A four-state model of the π population of C2 in the phenoxyl radical, bounded by hand

The phenoxyl radical, C₆H₅O, is the planar ring C(O)–CH–CH–CH–CH–CH, numbered 1 to 6 in that order, with O7 on C1. The ring atoms lie on a circle in the yz plane, with z pointing from its centre to C1 and numbers increasing from +z towards +y, and outside bonds are radial. Its bonds, and their symmetric copies, are C1–C2 = 1.45, C2–C3 = 1.38, C3–C4 = 1.41, C1–O7 = 1.25 and C–H = 1.09 Å. Take the Coulomb Hamiltonian Ĥ of 7 π electrons (42 more are frozen) in 7 orbitals: π₁² π₂² π₃² π₄¹ of Hartree–Fock (ROHF) in cc-pVDZ, and the 3 virtual π combinations closest to the STO-3G space. A is the π population of C2, the number of electrons in its atomic orbital, averaged over its C₂v images. Atomic orbitals are the valence STO-3G functions, projected on the active orbitals and Löwdin-orthogonalized.

Keep only the ROHF determinant Φ and the normalized parts π₂ → π₆ of ĤΦ, π₃ → π₅ of AΦ and π₃² → π₅² of ĤΦ. In that order, rounding defines a finite model. With rows separated by semicolons, the energy above Φ's, in 0.01 Eh, is
H = [0, 7, 0, 8; 7, 50, 0, 0; 0, 0, 42, 1; 8, 0, 1, 69],
and A = 0.9268 + 0.01B, with
B = [0, 0, 35, 0; 0, 4, 0, 0; 35, 0, 2, 35; 0, 0, 35, 3].
Enclose ⟨B⟩ in the lowest eigenvector ψ of H, whose eigenvalue is E₀. Bounds are rounded outwards.

The bounds on s² and 2sΔ, and the second proof's energy U, are rounded up before they are used. Widths and the percentage come from the printed numbers.

Without its first row and column, H has Gershgorin discs that start at 50, 42 − 1 = 41 and 69 − 1 = 68. By interlacing, its second eigenvalue is at least β = 41. The discs of B give −68 ≤ B ≤ 72. A trial vector with mean energy U and variance σ² is within an angle of ψ whose sine s obeys s² ≤ σ²/(σ² + (β − U)²). If B has mean b and variance Δ² in it, splitting ψ along and across it gives b − 2sΔ − s²(b + 68) ≤ ⟨B⟩ ≤ b + 2sΔ + s²(72 − b).

Φ itself has U = b = 0, σ² = 7² + 8² = 113 and Δ² = 35² = 1225. So s² ≤ 113/(113 + 41²) ≈ 0.0630, 2sΔ ≤ 17.6, and ⟨B⟩ lies in [−22, 23].

First-order perturbation theory gives (1, −7/50, 0/42, −8/69), and 20 times that rounds to v = (20, −3, 0, −2). Then v·v = 413, Hv = (−37, −10, −2, 22) and Bv = (0, −12, 630, −6), so U = −754/413 ≈ −1.82567, σ² = 1957/413 − U² ≈ 1.4054, b = 48/413 ≈ 0.116 and Δ² = 397080/413 − b² ≈ 961.4. So s² ≤ 1.4054/(1.4054 + 42.826²) ≈ 0.000766, 2sΔ ≤ 1.72, and ⟨B⟩ lies in [−1.7, 1.9].

Correcting each entry but the first by its residual over H_ii − U gives (20, −3 + 15.5/51.8, 2/43.8, −2 − 18.3/70.8), and 5 times that rounds to v = (100, −14, 0, −11). Then v·v = 10317, Hv = (−186, 0, −11, 41) and Bv = (0, −56, 3115, −33), so U = −19051/10317 ≈ −1.846564, σ² = 36398/10317 − U² ≈ 0.11817, b = 1147/10317 ≈ 0.111 and Δ² = 9707450/10317 − b² ≈ 940.9. So s² ≤ 0.11817/(0.11817 + 42.847²) ≈ 6.44×10⁻⁵, 2sΔ ≤ 0.493, and ⟨B⟩ lies in [−0.39, 0.61].

A second proof needs no gap. If H + λB − L is positive, its mean in ψ gives λ⟨B⟩ ≥ L − E₀ ≥ L − U, with U = −1.8465 from the last v. Each L is just under the lowest eigenvalue of H + λB, found numerically, at the best of 12 round λ of each sign. For λ = 0.01 and L = −1.8483 that matrix is [1.8483, 7, 0.35, 8; 7, 51.8883, 0, 0; 0.35, 0, 43.8683, 1.35; 8, 0, 1.35, 70.8783]. Eliminating from the last row up, exactly but shown rounded, leaves [0.94534, 7, 0.19763; 7, 51.8883, 0; 0.19763, 0, 43.84259], then [0.94445, 7; 7, 51.8883], and finally 0.94445 − 7²/51.8883 ≈ 0.0001. All pivots are positive, so ⟨B⟩ ≥ (−1.8483 + 1.8465)/0.01 = −0.18.

For λ = −0.01 and L = −1.8535 that matrix is [1.8535, 7, −0.35, 8; 7, 51.8135, 0, 0; −0.35, 0, 43.8335, 0.65; 8, 0, 0.65, 70.8235]. Eliminating from the last row up, exactly but shown rounded, leaves [0.94985, 7, −0.42342; 7, 51.8135, 0; −0.42342, 0, 43.82753], then [0.94575, 7; 7, 51.8135], and finally 0.94575 − 7²/51.8135 ≈ 5×10⁻⁵. All pivots are positive, so ⟨B⟩ ≤ (−1.8535 + 1.8465)/(−0.01) = 0.7.

The second proof's interval is 1.1 times narrower than the first proof's best. Together they put ⟨B⟩ in [−0.18, 0.61], and this model's ⟨A⟩ in [0.925, 0.9329]. Diagonalization (uncertified) gives E₀ = −1.8487, a second eigenvalue of 42.0 against β = 41, and ⟨B⟩ = 0.263, of whose size the width is 300%. With all ²B₁ states of these orbitals, ⟨A⟩ would be 0.958; the bounds cover neither the truncation nor the rounding.